Zero-point isotope shift between ⁷⁸Se¹²⁷I and ⁸⁰Se¹²⁷I

The ²Π state of ⁷⁸Se¹²⁷I, not rotating and with electron spin ignored, is modelled in cm⁻¹ on the whole line by

H = −0.785677 d²/dx² + V, V = 22290y² + 300y³ + 500y⁴ − 400y⁵, y = 1 − e⁻ˣ < 1.

Here x = 1.5(r − 2.477) for a bond length r in Å, and the reduced mass 48.2764 u gives the kinetic coefficient K = 0.785677. V was fitted to CCSD(T)/def2-TZVPP energies from 2.27 to 2.77 Å (rms error 0.8 cm⁻¹ about its unrounded minimum) and made to keep a single well outside that range; the rounded numbers define H.

For ⁸⁰Se¹²⁷I (reduced mass 49.0364 u) V is the same and K = 0.7735. With E(K) the lowest eigenvalue, bound Δ = E(0.785677) − E(0.7735), and the rms spread of r in ⁷⁸Se¹²⁷I. All claims are about this model, not about experiment.

Bounds, including derived ones and any figure marked "at least", are rounded outwards (lower ones down, upper ones up). Percentages of Δ come from the printed bounds, and ⟨V⟩ is the printed upper bound less the kinetic energy.

Sturm's theorem gives V ≥ 22252y², a Morse curve, so at each K used below

E(K) ≥ √(22252K) − K/4.

This is 132.026 for ⁷⁸Se¹²⁷I and 131.000 for ⁸⁰Se¹²⁷I. The state exp(−px − be⁻ˣ) has kinetic energy Kp/2. For ⁷⁸Se¹²⁷I, p = 168.01 and b = 168.5 give 66.0007964 and ⟨V⟩ ≈ 66.1543071, so E ≤ 132.1551035, with energy variance 0.01448. For ⁸⁰Se¹²⁷I, p = 169.31 and b = 169.8 give 65.4806425 and ⟨V⟩ ≈ 65.6477349, so E ≤ 131.1283774, with energy variance 0.01266. From V ≥ 22200y², the next levels are at least 394.4 and 391.3. Temple's inequality subtracts 0.01448/262.24 and 0.01266/260.17, leaving the lower bounds 132.1550482 and 131.1283287.

Subtracting gives 0.89 ≤ Δ ≤ 1.16 with the Morse bound. But H is linear in K, so E(K) is concave, and the slope Δ/0.012177 lies between those of chords reaching a distance h further out on either side, to fictitious masses. Errors in E are then multiplied by 0.012177/h, while curvature costs more as h grows. With h = 0.1, the Morse formula gives E(0.885677) ≥ 140.164 and E(0.6735) ≥ 122.251, so

(140.164 − 132.1551035)/0.1 ≤ Δ/0.012177 ≤ (131.1283774 − 122.251)/0.1, or 0.97 ≤ Δ ≤ 1.09.

The table repeats this with three grades of bound on E, each also calculated at the fictitious masses. The last multiplies the trial state by a sextic in y (5 ms per mass), which gives [132.1550846, 132.1550847] and [131.1283611, 131.1283612] for the two real ones.

Δ from | Morse | Temple | Temple, 7 functions
subtraction | [0.89, 1.16] | [1.02667, 1.02678] | [1.0267234, 1.0267236]
h = 0.4 | [0.91, 1.22] | [0.91, 1.22] | [0.91, 1.22]
h = 0.1 | [0.97, 1.09] | [0.992, 1.067] | [0.992, 1.067]
h = 0.03 | [0.95, 1.10] | [1.013, 1.042] | [1.013, 1.041]
h = 0.008 | [0.82, 1.23] | [1.020, 1.034] | [1.020, 1.034]
h = 0.002 | [0.2, 1.9] | [1.021, 1.032] | [1.0220, 1.0315]

With the Morse bound, chords at h = 0.1 narrow the width from 26% of Δ to 12%. With Temple's, subtraction (0.011% of Δ) beats the best chords (1.1%, at h = 0.002). With 7 functions, subtraction (1.9×10⁻⁵% of Δ) beats the best chords (0.93%, at h = 0.002). The table's best ends give 1.0267234 ≤ Δ ≤ 1.0267236 cm⁻¹. The harmonic rule √22290·(√0.785677 − √0.7735) = 1.029523 is too high by at least 0.0027; less the Morse term 0.012177/4 it is 1.026479, too low by at least 0.00024.

The slope dE/dK is ⟨−d²/dx²⟩. Chords to K = 0.785677 ± 0.0008, with 11 functions, put it between 83.966 and 84.01, so Heisenberg's inequality gives Var x ≥ 1/(4·84.01). In the other direction, the sum rule Σₙ(Eₙ − E₀)|x₀ₙ|² = 0.785677 gives Var x ≤ 0.785677/(E₁ − E₀). From V ≥ 22200y², E₂ ≥ 655, and Lehmann's method with 10 functions proves E₁ − E₀ ≥ 263.183. Dividing by the scale 1.5 Å⁻¹, the rms spread of r in ⁷⁸Se¹²⁷I lies in [3.6367, 3.6426] pm. A grid solution has 3.6399 pm, with 0.29% of the sum rule beyond n = 1 (both uncertified). The harmonic value 3.63226 pm is too low by at least 0.0044 pm.

Gaps and ratios use the printed bounds unless stated. Intermediate decimals and uncertified values are each rounded from full precision, but the Morse term is subtracted from the harmonic rule as printed.